Making a bootstrap see the offset charge of a Cooper-pair box with Josephson energy −cos φ + cos 4φ

An island has H = 4(n − g)² + V in units of e²/2C, with V = −cos φ + cos 4φ and offset charge g = 0.3. The phase has period 2π, and n = −i d/dφ counts Cooper pairs, with no cut-off. Bound the ground energy E₀.

Bounds, including those on the charging energy, ε and the shift, are rounded outwards (lower ones down, upper ones up). Gaps and percentages come from the printed numbers.

The charging energy is 4n² − 2.4n + 0.36. With u = exp(iφ), n − g has the same commutators as n, so squares alone can't prove more than the ground energy at g = 0. But charges are integers, which makes P = n(n − 1) nonnegative.

Subtracting
  1.7n(n − 1)
leaves the charging energy 2.3n² − 0.7n + 0.36, which is at least 0.3067 for all real n. Its offset can only raise the energy, so E₀ ≥ 0.3067 + min ε, where ε is the local energy of any exp F under 2.3n² + V. Take
  F = 0.25 cos φ − 0.03 cos 4φ
  ∂F = −0.25 sin φ + 0.12 sin 4φ
  ε = −0.088435 − 0.425 cos φ + 0.071875 cos 2φ + 0.069 cos 3φ − 0.104 cos 4φ − 0.069 cos 5φ + 0.01656 cos 8φ
A sum of squares proves ε ≥ −0.53, so E₀ ≥ −0.2233. On the charge states −1, 0, 1, 2,
  H = [6.76, −0.5, 0, 0; −0.5, 0.36, −0.5, 0; 0, −0.5, 1.96, −0.5; 0, 0, −0.5, 11.56],
and the vector (0.08, 1, 0.28, 0.01) gives E₀ ≤ 0.1801.

Level L imposes ⟨O†O⟩ ≥ 0 on products of up to L of V's exponentials, or up to L − 1 and one charge, and ⟨O†PO⟩ ≥ 0 on products of up to L − 1. The duals are checked exactly. The gap is the distance to the best upper bound, relative to the shift E₀(g) − E₀(0) ≈ 0.301.

L | free moments | lower bound without P | with P | gap | seconds
1 | 10 | −0.33 | −0.16 | 1.1 | 0.02
2 | 32 | −0.1298 | 0.1704 | 0.0044 | 0.05
3 | 56 | −0.12961869 | 0.17171455 | 2.8×10⁻⁶ | 0.2

A trial state with |n| ≤ 30 gives E₀ ≤ 0.17171538. At g = 0, the last bound without P and a similar trial state put E₀(0) in [−0.12961869, −0.12961866], so the shift lies in [0.30133321, 0.30133407]. At level 2 the heaviest term with P is about 2.2 O†PO, with O ≈ 1 − 0.1u⁻¹, rounded to tenths and without any smaller terms.

kept at level 2 (selected cases) | lower bound | part of the full gain
no P | −0.1298 | 0%
only ⟨P⟩ ≥ 0 | 0.0964 | 75.3%
everything | 0.1704 | 100%

The last optimum without P has ⟨n⟩ = g and ⟨n(n − 1)⟩ = −0.18, which no integer charge allows.

As the offset varies:

g | E₀, from level 2 and a trial state
0.1 | [−0.09488, −0.09431]
0.2 | [0.00848, 0.00937]
0.4 | [0.3577, 0.3596]
0.5 | [0.4586, 0.4624]